Freezing one spin at a time: a lower bound for a nine-site piece of the triangular lattice in the Hubbard model

The sites, with one orbital each, lie on a triangular grid:

 1   2       3   4
   5   6   7       8
         9

The 11 nearest-neighbour bonds are 1–2, 3–4, 5–6–7, 1–5, 2–5, 2–6, 3–7, 4–8, 6–9 and 7–9. The Hamiltonian is H = −Σ tᵢⱼhᵢⱼ + U Σ nᵢ↑nᵢ↓, where hᵢⱼ = Σσ (c†ᵢσ cⱼσ + h.c.) hops along a bond. The hopping tᵢⱼ is 0.5 on 1–2 and 1–5, and 1 on the other bonds, with U = 2.

We bound E₀, the lowest energy of this finite lattice model with six electrons, from below using only 9×9 matrices.

Bounds are rounded outwards (lower ones down, upper ones up), unless marked “about”. Gaps and percentages come from the printed numbers.

The one-electron levels are −2.695, −1.633, −1.124, −0.152, 0.236, 1 (twice), 1.516 and 1.852, so six free electrons close a shell below a gap of 0.972. Minimizing the one-body part and the interaction separately gives about −10.90. From above, the best determinant found gives −8.8051 and a Lanczos vector of spin 0 over 7056 determinants gives E₀ ≤ −9.2124, a correlation energy of 0.4073.

Every multiplet has a state with three electrons of each spin. Write H = H↑ + H↓, where H↑ has the up spins' one-body terms and half of the interaction. The down electrons don't move in H↑ (a Falicov–Kimball model), so its minimum is found by freezing them on three sites, raising those by 1, and filling the lowest three levels. H↓ has the same minimum. There are 84 patterns, in 63 symmetry classes, and all were bounded in interval arithmetic in <0.01 s. These are the lowest eight and the highest two. A bond is cut if just one of its ends holds a frozen electron.

frozen on | equivalent patterns | bonds cut | moving electrons there | energy ≥
{1, 8, 9} | 1 | 5 | 0.40 | −4.9037
{1, 3, 8} | 1 | 5 | 0.44 | −4.8867
{1, 3, 9} | 1 | 6 | 0.43 | −4.8757
{1, 2, 8} | 2 | 4 | 0.42 | −4.8733
{1, 6, 8} | 1 | 7 | 0.44 | −4.8681
{1, 7, 8} | 1 | 6 | 0.45 | −4.8329
{1, 2, 9} | 2 | 5 | 0.46 | −4.8307
{1, 2, 3} | 2 | 5 | 0.47 | −4.8300
{4, 7, 9} | 1 | 5 | 0.85 | −4.4142
{4, 6, 7} | 1 | 7 | 0.88 | −4.3922

With {1, 8, 9} frozen, the filled levels are −2.573, −1.531 and −0.800, and the next is 0.342. Before rounding, the filled levels add up to the table's first energy, so E₀ ≥ 2×(−4.9037) = −9.8074. That closes 65% of the distance from −10.90 to the upper bound and leaves 146% of the correlation energy.

Nothing yet makes the frozen and the moving electrons share one density, as the two spins do at Sᶻ = 0 in any multiplet. Adding Σ wᵢ(nᵢ↑ − nᵢ↓) to H↑ and subtracting it from H↓ leaves H unchanged, and keeps the halves mirror images. A moving electron now pays wᵢ and a frozen one −wᵢ. The table gives mean densities per spin and site for the pattern above, each rounded on its own, and tuned values of w, with w₁ = 0.

equivalent sites | frozen | moving | trial state | w
1 | 1 | 0.06 | 0.21 | 0
2, 5 | 0 | 0.38 | 0.34 | 0.17
3 | 0 | 0.38 | 0.32 | 0.13
4 | 0 | 0.57 | 0.42 | 0.27
6 | 0 | 0.39 | 0.35 | 0.22
7 | 0 | 0.51 | 0.38 | 0.23
8 | 1 | 0.13 | 0.31 | 0.09
9 | 1 | 0.20 | 0.33 | 0.15

lowest patterns now | bonds cut | filled levels' sum ≥ | Σw over the pattern | energy ≥
{1, 3, 6} | 8 | −4.2833 | 0.35 | −4.6333
{4, 7, 8} | 4 | −4.0432 | 0.59 | −4.6332
{1, 4, 6} | 8 | −4.1420 | 0.49 | −4.6320
{2, 7, 8} | 7 | −4.1411 | 0.49 | −4.6311
{2, 4, 7} | 8 | −3.9590 | 0.67 | −4.6290
{4, 6, 9} | 6 | −3.9887 | 0.64 | −4.6287

So E₀ ≥ 2×(−4.6333) = −9.2666, and the gap shrinks by 91%, to 13% of the correlation energy. For other U and electron numbers N the same steps give:

U | N | a lowest pattern at w = 0 | bonds cut | E₀ ≥ | with tuned w | E₀ ≤ (determinant)
−4 | 6 | {2, 4, 7} | 8 | −17.881 | −17.534 | −16.127
0.5 | 6 | {1, 3, 8} | 5 | −10.565 | −10.407 | −10.371
4 | 6 | {1, 8, 9} | 5 | −9.199 | −8.391 | −7.045
8 | 6 | {1, 8, 9} | 5 | −8.597 | −7.610 | −5.422
16 | 6 | {1, 4, 8} | 3 | −8.266 | −7.186 | −4.665
2 | 2 | {8} | 1 | −5.389 | −5.087 | −5.001
2 | 4 | {1, 8} | 3 | −8.455 | −7.967 | −7.650
2 | 8 | {1, 2, 6, 7} | 6 | −8.866 | −8.631 | −7.874
2 | 10 | {2, 4, 5, 6, 7} | 7 | −6.825 | −5.786 | −4.947
2 | 12 | {3, 4, 6, 7, 8, 9} | 2 | −2.373 | −1.622 | −0.984